Anticommutation bounds for the Kitaev model in a field on a ring of 9 with one edge capped

With Pauli matrices X, Y, Z on 10 sites, H is the sum of
2XᵢXⱼ on i–j = 1–9, 2–10, 5–6, 7–8
YᵢYⱼ on i–j = 1–10, 2–3, 4–5, 6–7, 8–9
ZᵢZⱼ on i–j = 1–2, 3–4
−Zᵢ on every site
Bound its lowest eigenvalue E₀.

Bounds, including those on the stars' eigenvalues, are rounded outwards (lower ones down, upper ones up). Percentages come from the printed bounds.

The 21 terms alone give E₀ ≥ −4×2 − 17×1 = −25. If strings P anticommute in pairs, (Σ cP)² = Σ c². Split H into such groups, and add up their minima:
  2X₁X₉ + Y₁Y₁₀ + Z₁Z₂ ≥ −√6
  2X₂X₁₀ + Y₂Y₃ − Z₂ ≥ −√6
  2X₅X₆ + Y₆Y₇ − Z₆ ≥ −√6
  2X₇X₈ + Y₈Y₉ − Z₈ ≥ −√6
  Y₄Y₅ − Z₄ ≥ −√2
  the 7 terms left, one by one, ≥ −7
So E₀ ≥ −4×√6 − √2 − 7×1 ≥ −18.213.

Halving some terms between two groups does better:
  X₁X₉ + 0.5Y₁Y₁₀ − Z₁ ≥ −1.5
  X₁X₉ + 0.5Y₈Y₉ − Z₉ ≥ −1.5
  X₂X₁₀ + 0.5Y₁Y₁₀ − Z₁₀ ≥ −1.5
  X₂X₁₀ + 0.5Y₂Y₃ + Z₁Z₂ ≥ −1.5
  X₅X₆ + 0.5Y₄Y₅ − Z₅ ≥ −1.5
  X₅X₆ + 0.5Y₆Y₇ − Z₆ ≥ −1.5
  X₇X₈ + 0.5Y₆Y₇ − Z₇ ≥ −1.5
  X₇X₈ + 0.5Y₈Y₉ − Z₈ ≥ −1.5
  0.5Y₂Y₃ − Z₂ ≥ −√1.25
  0.5Y₄Y₅ − Z₄ ≥ −√1.25
  Z₃Z₄ ≥ −1
  −Z₃ ≥ −1
So E₀ ≥ −8×1.5 − 2×√1.25 − 2×1 ≥ −16.237.

Or split H into stars, each with the field on a site and half of each of its bonds. Their lowest eigenvalues are at least −1.871 for {1,2}, −1.582 for {3,4} and −1.5 for {5…10}, so E₀ ≥ −15.906.

From above, take a stabilizer state with Z₁ = Z₃ = Z₄ = Z₅ = Z₆ = Z₇ = Z₈ = Z₉ = +1 and X₂X₁₀ = −1. Then Z₃Z₄ = Z₃·Z₄ = +1 (frustrated). The other 11 terms average 0, as each anticommutes with one of these (X₁X₉ with Z₁, X₅X₆ with Z₅, X₇X₈ with Z₇, Y₁Y₁₀ with Z₁, Y₂Y₃ with Z₃, Y₄Y₅ with Z₄, Y₆Y₇ with Z₆, Y₈Y₉ with Z₈, …). So E₀ ≤ −2 − 8×1 + 1 = −9.

Diagonalization certifies −13.04859 ≤ E₀ ≤ −13.04858. Relative to that upper bound, the groups are 24% off, the stars 22% and the stabilizer state 31%. A moment bound minimizes ⟨H⟩ requiring only ⟨O†O⟩ ≥ 0, for O in the span of 1 and:
  the 30 single Paulis (145 moments after symmetry): E₀ ≥ −15.550, 19% off
  the 21 terms, knowing only which anticommute (Lovász): E₀ ≥ −15.872, 22% off
  the terms, with their true products (193 moments): E₀ ≥ −13.331, 2.2% off
  + all strings on a site or bond (1531 moments, 1 s): E₀ ≥ −13.083, 0.26% off
  + products of touching terms (1750 moments, 2 s): E₀ ≥ −13.061, 0.095% off

Uncertified means of each type of term:
term | Lovász | last relaxation | a ground state
XX | −0.631 | −0.664 | −0.663
YY | −0.316 | −0.389 | −0.383
ZZ | −0.850 | 0.180 | 0.199
Z | 0.754 | 0.617 | 0.622